A nuclear rotor with two frozen quasiparticles at spin 13: bounds from sums of squares

A rigid core with rotational constants a_k = 1, 4, 4 carries a fixed angular momentum j = (9/2, 0, 13/2). Its energy is Σ a_k (S_k − j_k)², less the constant 189.25. On the 27 states of S = 13, with [S_x, S_y] = iS_z,
H = S_x² + 4 S_y² + 4 S_z² − 9 S_x − 52 S_z.
Bound the lowest eigenvalue E.

Bounds are rounded outwards (lower ones down, upper ones up). Gaps and percentages come from the printed numbers, unless stated otherwise.

A coherent state along the unit vector n has ⟨S_x²⟩ = 162.5 n_x² + 6.5, so ⟨H⟩ = 162.5 n_x² + 650 n_y² + 650 n_z² − 117 n_x − 676 n_z + 58.5. At n = (√0.636391, 0, 0.603), E ≤ −102.704. At the unrounded minimum the curvatures of ⟨H⟩/S are 59.035 and 86.279, so harmonic fluctuations would lower its −102.7044 by (√86.279 − √59.035)²/4, to −103.3486 (uncertified). With m the projection on the unrounded best n, the states m = 12 and 11 lie 72.7 and 143 above m = 13, and |⟨13|H|11⟩| ≈ 9.82. Mixing m ≥ 11 gives E ≤ −103.3846, m ≥ 9 gives E ≤ −103.4160 and m ≥ 5 gives E ≤ −103.4185.

Berezin–Lieb. H is an integral over coherent-state projectors, which resolve the identity, of a function found by S_x → 14 n_x and S_x² → 14·14.5 n_x² − 7. So E is at least that function's minimum on the sphere. The function is 203 n_x² + 812 n_y² + 812 n_z² − 126 n_x − 728 n_z − 63. Adding −127.89 (n² − 1) and completing squares, E ≥ −63 + 127.89 − 63²/75.11 − 364²/684.11 ≥ −181.629.

Real squares. Adding −0.6 times the Casimir S_x² + S_y² + S_z² = 182 gives H − 109.2 = 0.4 S_x² + 3.4 S_y² + 3.4 S_z² − 9 S_x − 52 S_z. Completing each square, E ≥ 109.2 − 4.5²/0.4 − 26²/3.4 ≥ −140.249. Equality would need the sharp values S_x = 11.25, S_y = 0 and S_z ≈ 7.65, against ΔS_y ΔS_z ≥ |⟨S_x⟩|/2 = 5.625.

Complex squares are positive too, and bring in the commutators:
A = 0.281 S_x + 0.2098 iS_y − 2.89915, A†A = 0.078961 S_x² + 0.04401604 S_y² − 1.6293223 S_x − 0.0589538 S_z + 8.4050707225,
B = 3.281 S_z − 3.2017 iS_y − 25.8951, B†B = 10.25088289 S_y² + 10.764961 S_z² − 10.5047777 S_x − 169.9236462 S_z + 670.55620401.
With −0.719 times the Casimir,
H − 130.858 = 0.281 S_x² + 3.281 S_y² + 3.281 S_z² − 9 S_x − 52 S_z = A†A/0.281 + B†B/3.281 + r S_y² − 2.89915²/0.281 − 25.8951²/3.281,
where r = 3.281 − 0.2098²/0.281 − 3.2017²/3.281 ≈ 4.3×10⁻⁵ > 0. So E ≥ 130.858 − 2.89915²/0.281 − 25.8951²/3.281 ≥ −103.429.

Diagonalization gives E ≤ −103.418597, which is about 0.714 below the best coherent state's −102.7044. Gaps are shares of that 0.714. The ground state's unrounded moments give ⟨A†A/0.281⟩ ≈ 0.0092, ⟨B†B/3.281⟩ ≈ 0.00084 and ⟨r S_y²⟩ ≈ 0.00023. The harmonic estimate is too high by 9.8%. The best sums of squares of polynomials of degree d in the spin give these bounds, beside the (uncertified) moments of their dual solutions. Each row has its own certificate, which isn't printed, so d = 1 can beat the rounded squares above.
d | operators | E ≥ | gap | ⟨S_x²⟩ | ⟨S_y²⟩ | ⟨S_z²⟩ | ⟨S_x⟩ | ⟨S_z⟩ | time
1 | 4 | −103.428616 | 1.4% | 109.39 | 5.29 | 67.32 | 10.32 | 7.89 | 30 ms
2 | 9 | −103.418602 | 0.00070% | 109.41 | 5.30 | 67.29 | 10.32 | 7.89 | 80 ms
exact | – | −103.418598 | – | 109.41 | 5.30 | 67.29 | 10.32 | 7.89 | –

For other spins, with the linear terms multiplied by S/13, the energy, that scale and each method's gap are below. The row S = 13 uses the figures above, and the others unrounded ones.
S | E ≤ | scale | Berezin–Lieb | real squares | d = 1 | d = 2
3 | 1.992 | 0.363 | 5553% | 2207% | 495% | 0.13%
13/2 | −14.949 | 0.444 | 9133% | 4087% | 2.2% | 0.047%
13 | −103.418 | 0.714 | 10954% | 5158% | 1.4% | 0.00070%
26 | −502.168 | 1.29 | 11876% | 5738% | 0.77% | ≤0.01%
52 | −2186.751 | 2.46 | 12343% | 6043% | 0.40% | ≤0.01%